How a Zeeman field on O′ polarizes the rest of HOO⁺

HOO⁺ lies in the yz plane, with z pointing from O to O′ and H on the +y side. It has O–H = 1.03 Å, O–O′ = 1.19 Å and ∠HOO′ = 112°. Ĥ is the Coulomb Hamiltonian of 12 electrons (4 more are frozen) in 9 orbitals: 3a′² 4a′² 5a′² 6a′² 1a″² 7a′² of Hartree–Fock (RHF) in cc-pVDZ, and the 3 virtual combinations closest to the STO-3G space. Its rounded integrals define a finite-basis problem, not the continuum one. Energies are in Eh, with totals counted from E(RHF) = −149.752 Eh. The Fock levels are 3a′ −2.102 (51% on O), 4a′ −1.549 (48% on O), 5a′ −1.231 (47% on O), 6a′ −1.147 (55% on O′), 1a″ −1.063 (65% on O), 7a′ −0.909 (63% on O′), 2a″ −0.314 (65% on O′), 8a′ 0.049 (68% on H) and 9a′ 0.224. Percentages are uncertified weights of orbitals on atoms and, below, of vectors in excitations i → a of the RHF determinant (only the largest are listed).

ψ is the lowest of 1316 ¹A′ states (in Cs), with energy E₀. Let O_b be the valence spin S_z on atom b, in Löwdin-orthogonalized projections of the valence STO-3G functions. Adding −εO_a to Ĥ, where a is O′, changes ⟨O_b⟩ by εR_b to first order. Bound R_b, first when b is H. Bounds are rounded outwards. Widths are taken from the printed bounds; other table entries, intermediate steps and diagnostics use unrounded values.

As an exception, the self-response's ratio to the uncoupled one comes from the printed numbers. Its range is rounded outwards.

R_b = 2⟨f|K⁻¹|g⟩, where K = Ĥ − E₀, and f and g are O_aψ and O_bψ, both triplets. An untimed diagonalization, then verified, supplies ψ and the gap in K ⪰ Δ for each symmetry in which f has a part:
symmetry | states | lowest state | Δ | f consists of | ‖f‖ | ‖g‖ | ⟨f, g⟩
³A′ | 1680 | 95% 1a″ → 2a″ | 0.217 | 50% 1a″ → 2a″ and 21% 3a′ → 9a′ | 0.5673 | 0.3547 | 0.002

For any x and y, with residuals r = f − Kx and s = g − Ky, J = ⟨f, y⟩ + ⟨x, s⟩ is off by ⟨r|K⁻¹|s⟩. As ‖2K⁻¹ − 1/Δ‖ ≤ 1/Δ, R_b lies in 2J + (⟨r, s⟩ ± ‖r‖‖s‖)/Δ (Barnsley–Robinson). With x = y = 0 this is (0.001977 ± 0.5673×0.3547)/0.217 ≈ [−0.92, 0.94]. Taking x = f/ω, with f's mean excitation energy ω = 0.590, and y likewise, gives 0.0111 + (−0.002862 ± 0.4984×0.1617)/0.217 ≈ [−0.38, 0.37]. Later rows make J stationary in larger spaces: the span of O_cψ over all atoms c, or excitations of the determinant. Widths are relative to the uncertified R_b = 0.0291.
x and y | dimension | ms | 2J | centre shift | ± | R_b | relative width | R_a
x = y = 0 | 0 | 8 | 0 | 0.009 | 0.927 | [−0.92, 0.94] | 6390% | [0.00, 2.97]
x ∝ f, y ∝ g | 1 | 14 | 0.011 | −0.013 | 0.371 | [−0.38, 0.37] | 2580% | [1.09, 3.39]
span of all O_cψ | 2 | 14 | 0.011 | −0.006 | 0.371 | [−0.37, 0.38] | 2580% | [1.09, 3.38]
singles | 11 | 28 | 0.022 | 0.045 | 1.024 | [−0.96, 1.10] | 7080% | [1.44, 5.72]
up to doubles | 107 | 28 | 0.014 | 0.062 | 0.936 | [−0.87, 1.02] | 6490% | [1.57, 5.36]
up to triples | 502 | 33 | 0.029 | −0.0003 | 0.102 | [−0.08, 0.14] | 756% | [1.97, 2.27]
up to quadruples | 1147 | 73 | 0.0287 | 0.0035 | 0.0338 | [−0.002, 0.067] | 237% | [1.985, 2.080]
up to quintuples | 1590 | 140 | 0.0291 | −0.000035 | 0.000146 | [0.02891, 0.02921] | 1.0% | [1.99015, 1.99052]

The 2 vectors made from the correlated ψ give an interval 2.5 times narrower than the 107 excitations of the determinant.

For all atoms, beside the uncertified sum over uncoupled RHF orbitals:
b | bonds from O′ | ⟨f, g⟩ | uncoupled | x ∝ f, y ∝ g | span of all O_cψ | up to quintuples | first of all the trial spaces to fix the sign
O′ | 0 | 0.3218 | 0.447 | [1.09, 3.39] | [1.09, 3.38] | [1.99015, 1.99052] | x ∝ f, y ∝ g
O | 1 | −0.3238 | −0.438 | [−3.33, −1.00] | [−3.44, −1.04] | [−2.01961, −2.01919] | x ∝ f, y ∝ g
H | 2 | 0.0020 | −0.009 | [−0.38, 0.37] | [−0.37, 0.38] | [0.02891, 0.02921] | up to quintuples

The signs provably alternate with the number of bonds. The uncoupled estimate has the wrong sign at H. By the best bounds on R_a, the self-response is 4.45 to 4.46 times the uncoupled one.